Choosing moments to bound the energy of a C₁₈H₁₂ hydrocarbon with one square, two hexagons and one octagon in the Hubbard model

The molecule is C₁₈H₁₂, with the SMILES C1=CC=C2C=CC3=C(C=CC2=C1)C1=CC=CC=C31. Its 18 carbons, numbered in that order, have one π orbital each, and the 21 bonds are 1–2–…–12, 13–14–15–16–17–18, 1–12, 4–11, 7–18, 8–13 and 13–18. The Hamiltonian is H = −t Σ hᵢⱼ + U Σ nᵢ↑nᵢ↓, where hᵢⱼ = Σσ (c†ᵢσ cⱼσ + h.c.) hops along a bond. Here t = 1 and U = 1.5, so energies are in units of t.

E₀ is the lowest energy of this finite lattice model with 18 π electrons. Which of 11 families of constraints raise a lower bound on it most cheaply?

Bounds are rounded outwards (lower ones down, upper ones up), and in the table of candidates, shares between 1.5% and 2% are rounded down. Unless stated otherwise, gaps and percentages come from the printed numbers.

The Hückel levels are ±2.532, ±2.224, ±1.671, ±1.552, ±1.347, ±1.119, ±0.879, ±0.775 and 0 (twice), so 18 free electrons leave an open shell, with two in the two orbitals at 0, at a total of −24.20. With the interaction, the best determinant found, which breaks spin symmetry with |n↑ − n↓| up to 0.39, gives E₀ ≤ −17.659, and a matrix-product state of bond dimension 200 gives E₀ ≤ −18.271. Their difference, 0.612, serves as the correlation energy.

A ground state makes the matrix ⟨A†B⟩ positive semidefinite for A, B in any list of operators, and has ⟨A†(Σnᵢ − 18)⟩ = 0, so the least ⟨H⟩ under these conditions is a lower bound. The first list has 1, cᵢσ, nᵢ, nᵢ↑nᵢ↓, cᵢ↑cᵢ↓, the spins Sᵢ and their adjoints. Averaging over spin rotations, particle–hole conjugation and the twofold symmetry of H leaves 378 unknown moments, and the bound is −24.200, which up to rounding is no better than dropping the interaction. No state has the optimal moments found. They make atom 1 empty, single and double with probabilities p₀ = 0.000, p₁ = 1.000 and p₂ = 0.000, for which Cauchy–Schwarz limits √(⟨h₁₂⟩² + ⟨h₁,₁₂⟩²) to √(8p₁)(√p₀ + √p₂) = 0.00, yet they have √(1.250² + 1.359²) = 1.85.

At atom 4 the equations of motion are
  [c₄↑, H] = −c₃↑ − c₅↑ − c₁₁↑ + 1.5n₄↓c₄↑,
  [n₄↓c₄↑, H] = 1.5n₄↓c₄↑ − (n₄↓c₃↑ − S⁻₄c₃↓ + c†₃↓c₄↑c₄↓) − (n₄↓c₅↑ − S⁻₄c₅↓ + c†₅↓c₄↑c₄↓) − (n₄↓c₁₁↑ − S⁻₄c₁₁↓ + c†₁₁↓c₄↑c₄↓).
They suggest some of these 11 candidates, each taken together with adjoints, spin-rotated images and i ↔ j:
- Hubbard operators: nᵢ↓cᵢ↑ on the 18 atoms
- bond hops: c†ᵢσ cⱼσ′ on the 21 bonds
- bond pairs: cᵢσ cⱼσ′ on the 21 bonds
- spin-dressed electrons: Sᶻᵢcⱼ↑ + S⁻ᵢcⱼ↓ on the 21 bonds
- charge-dressed electrons: nᵢcⱼ↑ on the 21 bonds
- pair-dressed holes: c†ⱼ↓cᵢ↑cᵢ↓ on the 21 bonds
- electron triples: cᵢ↑cᵢ↓cⱼ↑ on the 21 bonds
- spin-dressed Hubbard operators: Sᶻᵢ(nⱼ↓ − ½)cⱼ↑ + S⁻ᵢ(nⱼ↑ − ½)cⱼ↓ on the 21 bonds
- distant charge dressings: nᵢcₖ↑ on the 28 pairs i, k two bonds apart
- distant pairs: cᵢσ cₖσ′ on the 28 pairs i, k two bonds apart
- two-site density matrices: ρ ⪰ 0 on the 21 bonds

Each round tries every candidate left. The table gives the share of the remaining gap that it closes, and in brackets the moments that it adds. Of those that close at least 2% and a third of the round's largest share, the best per added moment is kept. A row ends when its family is kept, and too large means over 3500 moments. Nothing tried in round 5 reaches 2%, so we stop there. Figures for sets whose bounds aren't printed use unrounded values.

candidate | round 1 | round 2 | round 3 | round 4 | round 5
Hubbard operators | 87% (117)
bond hops | 68% (607) | 0% (607) | 1.6% (592) | 2% (592)
bond pairs | 37% (228) | 0% (228) | 0% (213) | 0% (213) | 1% (194)
spin-dressed electrons | 0% (384) | 50% (539)
charge-dressed electrons | 48% (384) | 11% (539) | 2% (899) | too large | too large
pair-dressed holes | 40% (356) | 5% (524) | 1% (914) | too large | too large
electron triples | 0% (246) | 0% (233) | 0% (233) | 0% (233) | 1% (218)
spin-dressed Hubbard operators | 0% (414) | 12% (539) | 5% (884) | too large | too large
distant charge dressings | 0% (598) | 11% (822) | 9% (1342)
distant pairs | 0% (644) | 0% (616) | <0.1% (616) | 1% (584) | 0.1% (513)
two-site density matrices | 26% (13) | 0% (0) | 0% (0) | 0% (0) | 0.2% (0)

round | added | moments | largest block | seconds for the kept set | E₀ ≥ | gap/correlation energy
1 | Hubbard operators | 495 | 18 | 0.2 | −19.040 | 126%
2 | spin-dressed electrons | 1034 | 39 | 1.4 | −18.654 | 63%
3 | distant charge dressings | 2376 | 67 | 9.7 | −18.620 | 57%
4 | bond hops | 2968 | 67 | 19 | −18.612 | 56%

The spin-dressed electrons work together with the Hubbard operators: they raise the bound by under 0.001 in round 1, but by 0.386 in round 2. Once the Hubbard operators are in, the gain from bond hops falls from 4.027 to under 0.001. Leaving one family out of the final set multiplies its gap by 3.3 (Hubbard operators), 1.99 (spin-dressed electrons), 1.11 (distant charge dressings) and 1.02 (bond hops).

Here are some uncertified moments of the optima found, beside the symmetry-averaged trial state's. Spin correlations are left out where the energy needn't fix them yet.

moment | round 1 | round 2 | round 4 | trial state
⟨n₁↑n₁↓⟩ | 0.168 | 0.183 | 0.184 | 0.196
⟨n₃↑n₃↓⟩ | 0.164 | 0.180 | 0.180 | 0.195
⟨n₄↑n₄↓⟩ | 0.176 | 0.192 | 0.194 | 0.206
⟨n₅↑n₅↓⟩ | 0.139 | 0.163 | 0.164 | 0.175
⟨n₆↑n₆↓⟩ | 0.163 | 0.175 | 0.176 | 0.190
⟨n₇↑n₇↓⟩ | 0.144 | 0.170 | 0.172 | 0.182
⟨n₁₃↑n₁₃↓⟩ | 0.169 | 0.187 | 0.188 | 0.203
⟨h₁₂⟩ | 1.211 | 1.211 | 1.207 | 1.223
⟨h₁,₁₂⟩ | 1.302 | 1.313 | 1.312 | 1.317
⟨h₃₄⟩ | 1.133 | 1.140 | 1.141 | 1.157
⟨h₄₅⟩ | 1.003 | 1.003 | 1.001 | 0.947
⟨h₄,₁₁⟩ | 0.943 | 0.952 | 0.950 | 0.989
⟨h₅₆⟩ | 1.274 | 1.271 | 1.272 | 1.291
⟨h₆₇⟩ | 1.163 | 1.165 | 1.165 | 1.155
⟨S₁·S₂⟩ | – | −0.229 | −0.216 | −0.202
⟨S₁·S₁₂⟩ | – | −0.264 | −0.253 | −0.235
⟨S₃·S₄⟩ | – | −0.200 | −0.189 | −0.178
⟨S₄·S₅⟩ | – | −0.190 | −0.176 | −0.138
⟨S₄·S₁₁⟩ | – | −0.133 | −0.129 | −0.129
⟨S₅·S₆⟩ | – | −0.278 | −0.267 | −0.254

With the multipliers checked in interval arithmetic, the families kept give −18.612 ≤ E₀ ≤ −18.271. For other values of U, here is the bracket with the first list and Hubbard operators, and the share of it that one more family closes.

U | 1 | 2 | 4 | 8 | 16
E₀ ≤ | −20.077 | −16.601 | −11.516 | −6.597 | −3.446
E₀ ≥ | −20.579 | −17.664 | −13.460 | −8.777 | −4.962
bond hops | 0% | 0% | 0% | 0% | 0%
bond pairs | 0% | 0% | 0% | 0% | 0%
spin-dressed electrons | 46% | 51% | 50% | 51% | 54%
charge-dressed electrons | 8% | 13% | 16% | 17% | 16%
pair-dressed holes | 4% | 5% | 5% | 4% | 2%
electron triples | 0% | 0% | 0% | 0% | 0%
spin-dressed Hubbard operators | 9% | 15% | 24% | 42% | 55%
distant charge dressings | 15% | 9% | 4% | 1% | 0.2%
distant pairs | 0% | 0% | 0% | 0% | 0%
two-site density matrices | 0% | 0% | 0% | 0% | 0%